Eight strictly correlated electrons in a Gaussian cloud with a super-Gaussian core

In continuous three-dimensional space, eight electrons have a density ρ that is the sum of a part ∝ exp(−r³), holding 0.5, and a part ∝ exp(−r²/9), holding 7.5. Pairs at distance d repel with w = 1/d. V is the least mean repulsion of any plan, a joint distribution of the 8 positions with density ρ.

Bounds on V and on integrals are rounded outwards (lower ones down, upper ones up), and percentages come from the printed numbers. The tangent's constant term is rounded down.

For a closed-form bound, project each position stereographically to a unit vector X in four dimensions, with r = 2.8 on the equator. Then 1/d = cc′/|X − X′| for c² = 5.6/(7.84 + r²). By its tangent in |X − X′|² near 1.5², 1/|X − X′| is at least 0.7037 + 0.2963 X·X′. The pair sums are squares of Σc and ΣcX less self-terms, and a mean square is at least the squared mean. With ∫ρc ≥ 4.574, ∫ρc² ≤ 2.762 and |∫ρcX| ≥ 0.31, this gives V ≥ ½[0.7037(4.574² − 2.762) + 0.2963(0.31² − 2.762)] ≥ 5.99.

Upper bounds. The mean number N(r) within r is 1, 2, … at r = 1.42, 2.13, 2.66, 3.14, 3.64, 4.22, 5.02. Cut ρ into 1600 thin shells of equal weight, deal them into 200 equally likely configurations, optimize each one's angles and rotate it at random. Placing electrons at N(r) = t, 1 + t, 2 + t, … for 0 < t < 1 gives V ≤ 6.18761, the zigzag t, 2 − t, 2 + t, 4 − t, 4 + t, … gives 6.15710, and annealing the deal gives 6.15271 (4 s).

Lower bounds. Suppose w ≥ g = u(r) + u(r′) + Σ_{l≤L} K_l(r, r′) P_l(cos θ) at all radii and mutual angles θ, where each kernel K_l is positive semidefinite. Summed over all pairs and self-pairs, its term is a sum of squared multipole moments, which average at least those of ρ (zero for l > 0). So V ≥ 7∫ρu + ½∬ρρK₀ − ½Σ∫ρK_l(r, r). A semidefinite program finds g in 18 radial splines, and interval arithmetic checks it everywhere, lowering it slightly where needed. Gaps to the best plan are relative to its repulsion:
L | unknowns | V ≥ | gap | time | g at r = r′ = 3.1
0 | 171 | 4.82275 | 22% | 4 s | 0.161
1 | 342 | 6.00553 | 2.4% | 7 s | 0.226 + 0.091 cos θ
2 | 513 | 6.14428 | 0.14% | 11 s | 0.245 + 0.117 cos θ + 0.034 P₂
3 | 684 | 6.15022 | 0.040% | 12 s | 0.253 + 0.131 cos θ + 0.049 P₂ + 0.010 P₃
4 | 855 | 6.15024 | 0.040% | 11 s | 0.253 + 0.131 cos θ + 0.049 P₂ + 0.010 P₃
Terms of g under 0.0005 in size are left out.

So 6.15024 ≤ V ≤ 6.15271. What follows is uncertified.

The bound's derivative approximates the Kantorovich potential v = δV/δρ; a trap −v would balance the repulsion. The last three columns are averages over the best plan, for an electron at r and for the count within r:
r | N(r) | ρ | v − v(6.4) | r² × outward force | distance to nearest neighbour | count's variance
0.68 | 0.20 | 0.13 | 1.37 | 0.08 | 2.7 | 0.16
1.1 | 0.62 | 0.075 | 1.28 | 0.29 | 2.6 | 0.23
1.7 | 1.35 | 0.037 | 1.11 | 0.86 | 2.7 | 0.27
2.2 | 2.13 | 0.029 | 0.959 | 1.50 | 2.8 | 0.65
2.6 | 2.89 | 0.024 | 0.834 | 2.05 | 2.9 | 0.46
3 | 3.71 | 0.018 | 0.714 | 2.63 | 3.2 | 0.21
3.3 | 4.33 | 0.015 | 0.628 | 3.04 | 3.3 | 0.23
3.7 | 5.11 | 0.011 | 0.522 | 3.52 | 3.5 | 0.58
4.1 | 5.81 | 0.0077 | 0.423 | 3.98 | 3.7 | 0.72
4.7 | 6.66 | 0.0043 | 0.290 | 4.62 | 4.1 | 0.28
5.5 | 7.39 | 0.0017 | 0.139 | 5.28 | 4.5 | 0.24
6.4 | 7.79 | 0.00053 | 0 | 5.77 | 5.4 | 0.17

How closely the rounded series for g follow w at r = r′ = 3.1 (rounded and not yet lowered, they can slightly exceed it):
θ | w | L = 1 | L = 2 | L = 4
15° | 1.236 | 0.314 | 0.389 | 0.432
30° | 0.623 | 0.305 | 0.368 | 0.400
45° | 0.421 | 0.290 | 0.336 | 0.356
60° | 0.323 | 0.272 | 0.299 | 0.308
75° | 0.265 | 0.250 | 0.262 | 0.264
90° | 0.228 | 0.226 | 0.228 | 0.229
105° | 0.203 | 0.202 | 0.201 | 0.203
120° | 0.186 | 0.181 | 0.182 | 0.186
150° | 0.167 | 0.147 | 0.165 | 0.167
180° | 0.161 | 0.135 | 0.162 | 0.161

Each program's dual is a relaxed pair distribution. In any plan 8 + 2⟨Σ_{i<j} P_l(cos θ)⟩ is a mean square, but these distributions need to keep it nonnegative only for l ≤ L:
l | L = 1 | L = 2 | L = 4 | plan
1 | 0.4 | 0.2 | 0.1 | 0.03
2 | −16 | 1.5 | 2.0 | 2.1
3 | 18 | −4 | 0.2 | 0.05
4 | 21 | 28 | 24 | 21
5 | −1.8 | −0.8 | 4 | 0.3
6 | 2.1 | 12 | 10 | 12

Some of the plan's configurations, as radii and angles from the outermost, with their repulsion before rounding:
6.9 at 0°, 3.8 at 129°, 3.7 at 125°, 3.6 at 120°, 2.6 at 64°, 2.5 at 60°, 2.4 at 57°, 0.54 at 178°: repulsion 6.11
6.0 at 0°, 4.2 at 131°, 4.0 at 122°, 3.8 at 114°, 2.6 at 69°, 2.4 at 63°, 2.1 at 55°, 0.80 at 177°: repulsion 6.15
5.7 at 0°, 4.4 at 133°, 4.3 at 127°, 3.3 at 96°, 3.0 at 85°, 2.1 at 58°, 1.9 at 52°, 0.99 at 179°: repulsion 6.17
5.4 at 0°, 5.1 at 162°, 3.7 at 101°, 3.2 at 91°, 3.1 at 89°, 2.8 at 80°, 1.3 at 21°, 1.2 at 180°: repulsion 6.17
5.4 at 0°, 5.1 at 162°, 3.7 at 101°, 3.2 at 91°, 3.1 at 89°, 2.8 at 80°, 1.3 at 21°, 1.2 at 180°: repulsion 6.17